Ising model on the centred rectangular lattice, with J₁, J₃ and J₄

The infinite centred rectangular lattice consists of the integer points (x, y) with x + y even, with metric R² = x² + 2y². Each site has a spin σ = ±1, and H = Σ J σᵢσⱼ, counting each pair once, with couplings labelled by symmetry class.

class | R² | example | pairs per site
1 | 3 | (0,0) to (1,1) | 2
3 | 8 | (0,0) to (0,2) | 1
4 | 11 | (0,0) to (3,1) | 2

Bound the ground-state energy per site, E₀, for (J₁, J₃, J₄) = (2, 1, −1) and (−5, 1, 2).

With spatial averages C = ⟨σᵢσⱼ⟩, the energy per site is E = 2J₁C₁ + J₃C₃ + 2J₄C₄. An inequality that holds in every state of a small cluster can be averaged over all the cluster's symmetry images. That makes it a linear constraint on these moments in any configuration, periodic or not. Below, a, b, c, … are the values on a cluster's sites, in order, and brackets give the classes of their pairs. Each step adds a constraint that the last optimum violates, and minimizes E again. The steps were picked from a wider search, with the final certificate known.

For (2, 1, −1), E = 4C₁ + C₃ − 2C₄. Term by term, E ≥ −7 at the moments (C₁, C₃, C₄) = (−1, −1, 1).
On the triangle a (0,0), b (3,1), c (0,2) [ac in class 3; ab, bc in 4], ⟨(a−b+c)²⟩ = 3 + 2C₃ − 4C₄ ≥ 1, as the sum is odd, so L₁ = 1 + C₃ − 2C₄ ≥ 0. It was −2 at the last optimum; now linear programming gives E ≥ −5 at (−1, −1, 0).
On the triangle a (0,0), b (1,1), c (0,2) [ab, bc in 1; ac in 3], (a+b+c)² ≥ 1 gives L₂ = 1 + 2C₁ + C₃ ≥ 0. It was −2, but (−1, 1, 1) still reaches −5.
On the parallelogram a (2,0), b (−1,1), c (0,0), d (1,1) [bc, cd, da in 1; ab in 4], one of a = b, b ≠ c, c ≠ d, d ≠ a must fail. Their failure rates obey (1 − C₄)/2 + 3(1 + C₁)/2 ≥ 1, or L₃ = 2 + 3C₁ − C₄ ≥ 0. It was −2; now E ≥ −3 at (−1/2, 0, 1/2).
The certificate is E + 3 = (1/2)L₁ + (1/2)L₂ + L₃, in which no term is negative. From above, a search of periodic cells suggests σ = −1 only where 3x − y ≡ 0, 2 mod 8 (4-site cell). Per cell 6 of 8, 2 of 4 and 2 of 8 pairs are antiparallel, which matches the optimum, so E₀ = −3.
Relative to the ordering energy (a uniformly random configuration’s energy minus this one’s), 3, the gap went 133%, 67%, 67%, 0, and dropping one constraint reopens it to 22% (L₁), 22% (L₂) or 67% (L₃). For general couplings the multipliers are (J₃ − J₁ − 3J₄)/4 on L₁, (J₁ + 3J₃ + 3J₄)/4 on L₂ and (J₁ − J₃ − J₄)/2 on L₃. Varying J₄ alone, the proof holds for −5/3 ≤ J₄ ≤ −1/3. Below −5/3 the structure is beaten by σ = +1 only where x ≡ 0 mod 3 (3-site cell), with moments (−1/3, 1, 1). Above −1/3 it is beaten by σ = −1 only where x ≡ 0 mod 2 (2-site cell), with moments (−1, 1, −1).

For (−5, 1, 2), E = −10C₁ + C₃ + 4C₄. With L₁ to L₃, E ≥ −15 at (1, −1, −1).
On the sites of L₂, (a−b+c)² ≥ 1 gives L₄ = 1 − 2C₁ + C₃ ≥ 0. It was −2; now E ≥ −13 at (1, 1, −1).
On the parallelogram a (2,0), b (1,1), c (0,0), d (−1,1) [ab, bc, cd in 1; da in 4], one of a = b, b = c, c = d, d ≠ a must fail. Their failure rates obey 3(1 − C₁)/2 + (1 + C₄)/2 ≥ 1, or L₅ = 2 − 3C₁ + C₄ ≥ 0. It was −2; now E ≥ −23/3 at (1/3, −1/3, −1).
On the sites of L₁, (a+b+c)² ≥ 1 gives L₆ = 1 + C₃ + 2C₄ ≥ 0. It was −4/3; now E ≥ −7 at (1/2, 0, −1/2).
The certificate is E + 7 = (1/2)L₄ + 3L₅ + (1/2)L₆. Take σ = −1 only where x − y ≡ 0, 2 mod 8 (4-site cell). Per cell 2 of 8, 2 of 4 and 6 of 8 pairs are antiparallel, which matches the optimum, so E₀ = −7.
Relative to the ordering energy, 7, the gap went 114%, 86%, 9.5%, 0, and dropping one constraint reopens it to 9.5% (L₄), 86% (L₅) or 9.5% (L₆). The simpler choice of σ = +1 everywhere has moments (1, 1, 1), so the certificate's nonzero term is L₆ = 4, and it lies (1/2)·4 = 2 above the lower bound.

The searches whose results were kept took 0.4 s.